Quantum Max Cut on a graph with 7 vertices and 11 edges

On 7 qubits, hᵢⱼ = (1 − SWAPᵢⱼ)/2 projects on a singlet. Bound the top eigenvalue λ of Σ hᵢⱼ over the 11 edges 1–2, 1–3, 2–3, 3–4, 3–5, 3–7, 4–5, 4–6, 5–6, 5–7, 6–7.

Bounds are rounded outwards (lower ones down, upper ones up). Percentages come from the printed bounds, and the share of λ that the matching achieves is rounded down.

Any state's score bounds λ from below. A maximum cut, {1,2,4,5,7} | {3,6}, misses 1–2, 4–5, 5–7, and scores 8/2 as a product state. Singlets on the matching 1–3, 4–6, 5–7 leave 1/4 on the other edges, and score 3 + 8/4 = 5.

From above, a star of d edges has Σh ≤ (d+1)/2, so the positive parts of 2⟨h⟩ − 1 form a fractional matching. Its dual, yᵢ + yⱼ ≥ 1 with y = 1/2 on every vertex, gives λ ≤ (11 + 3.5)/2 = 7.25.

Squares of Hermitian operators are nonnegative, and expand by h² = h and {hᵢⱼ, hᵢₖ} = (hᵢⱼ + hᵢₖ − hⱼₖ)/2. Images are under the 4 symmetries generated by (4 7) and (1 2).
  (7 − 4(h₃₄ + h₃₅ + h₃₇))² = 49 − 24(h₃₄ + h₃₅ + h₃₇) − 8(h₄₅ + h₄₇ + h₅₇), weight 3
  (7 − 4(h₃₄ + h₄₅ + h₄₆))² = 49 − 24(h₃₄ + h₄₅ + h₄₆) − 8(h₃₅ + h₃₆ + h₅₆), weight 3, 2 images
  (7 − 4(h₄₆ + h₅₆ + h₆₇))² = 49 − 24(h₄₆ + h₅₆ + h₆₇) − 8(h₄₅ + h₄₇ + h₅₇), weight 3
  (3 − 2(h₁₂ + h₁₃ + h₂₃))² = 9 − 6(h₁₂ + h₁₃ + h₂₃), weight 28
  (3 − 2(h₃₄ + h₃₅ + h₄₅))² = 9 − 6(h₃₄ + h₃₅ + h₄₅), weight 4, 2 images
  (3 − 2(h₄₅ + h₄₆ + h₅₆))² = 9 − 6(h₄₅ + h₄₆ + h₅₆), weight 4, 2 images
The weighted sum is ≥ 0, with constant 3×49 + 2×3×49 + 3×49 + 28×9 + 2×4×9 + 2×4×9 = 984. Dropping non-edges, each coefficient of −h should reach 168:
  1–2: 28×6 = 168
  1–3, 2–3: 28×6 = 168
  3–4, 3–7: 2×3×24 + 4×6 = 168
  3–5: 3×24 + 2×3×8 + 2×4×6 = 168
  4–5, 5–7: 2×3×8 + 3×24 + 2×4×6 = 168
  4–6, 6–7: 2×3×24 + 4×6 = 168
  5–6: 2×3×8 + 3×24 + 2×4×6 = 168
So λ ≤ 984/168 < 5.8572.

Diagonalization certifies 5.49999 ≤ λ ≤ 5.50001. Measured from the lower end, the stars are 32% off and these squares 6.5%. At level k of a hierarchy, a semidefinite program finds the best sum of squares of degree-k polynomials in Paulis or swaps:
  Pauli level 1 (12 moments): λ ≤ 7.2501, 32% off
  swap level 1 (53 moments): λ ≤ 5.6256, 2.3% off
  Pauli level 2 (53 moments): λ ≤ 5.6237, 2.2% off
  swap level 2 (89 moments, 0.4 s): λ ≤ 5.50001, <0.001% off

Uncertified ⟨h⟩ at swap level 1 (in brackets, one of several top eigenstates, symmetrized), for one edge of each symmetry class: 0.98 (1.00) on 1–2, 0.26 (0.25) on 1–3, 0.70 (0.71) on 3–4, 0.34 (0.03) on 3–5, 0.34 (0.55) on 4–5, 0.70 (0.71) on 4–6, 0.34 (0.03) on 5–6. The relaxation puts 7.636 on the 21 pairs within {1…7}, where a total spin ≥ 1/2 allows (7 − 1)(7 + 3)/8 = 7.5. That constraint alone gives 5.6182, closing 6% of the gap. Summed before rounding, the relaxation puts 4.126 on 3–4, 3–5, 3–7, 4–5, 4–6, 5–6, 5–7, 6–7, whose top eigenvalue is ≈ 4.000. That constraint alone gives 5.50001, closing over 99% of the gap.

Total spin 7/2 scores 0. For each lower total spin S, the top eigenvalue, and its bound from swap level 1 with ⟨hS²⟩ = S(S+1)⟨h⟩ imposed:
  S = 5/2, irrep [6,1], dimension 7 − 1 = 6: x/2 ≈ 3.137, where x³ − 11x² + 33x − 21 = 0; bound 3.137
  S = 3/2, irrep [5,2], dimension 21 − 7 = 14: x/2 ≈ 4.957, where x³ − 16x² + 68x − 76 = 0; bound 4.963
  S = 1/2, irrep [4,3], dimension 35 − 21 = 14: 5.5; bound 5.591
Only S = 1/2 has a bound reaching λ.

By the printed squares alone, the matching achieves 5/5.8572 ≥ 85.3% of λ.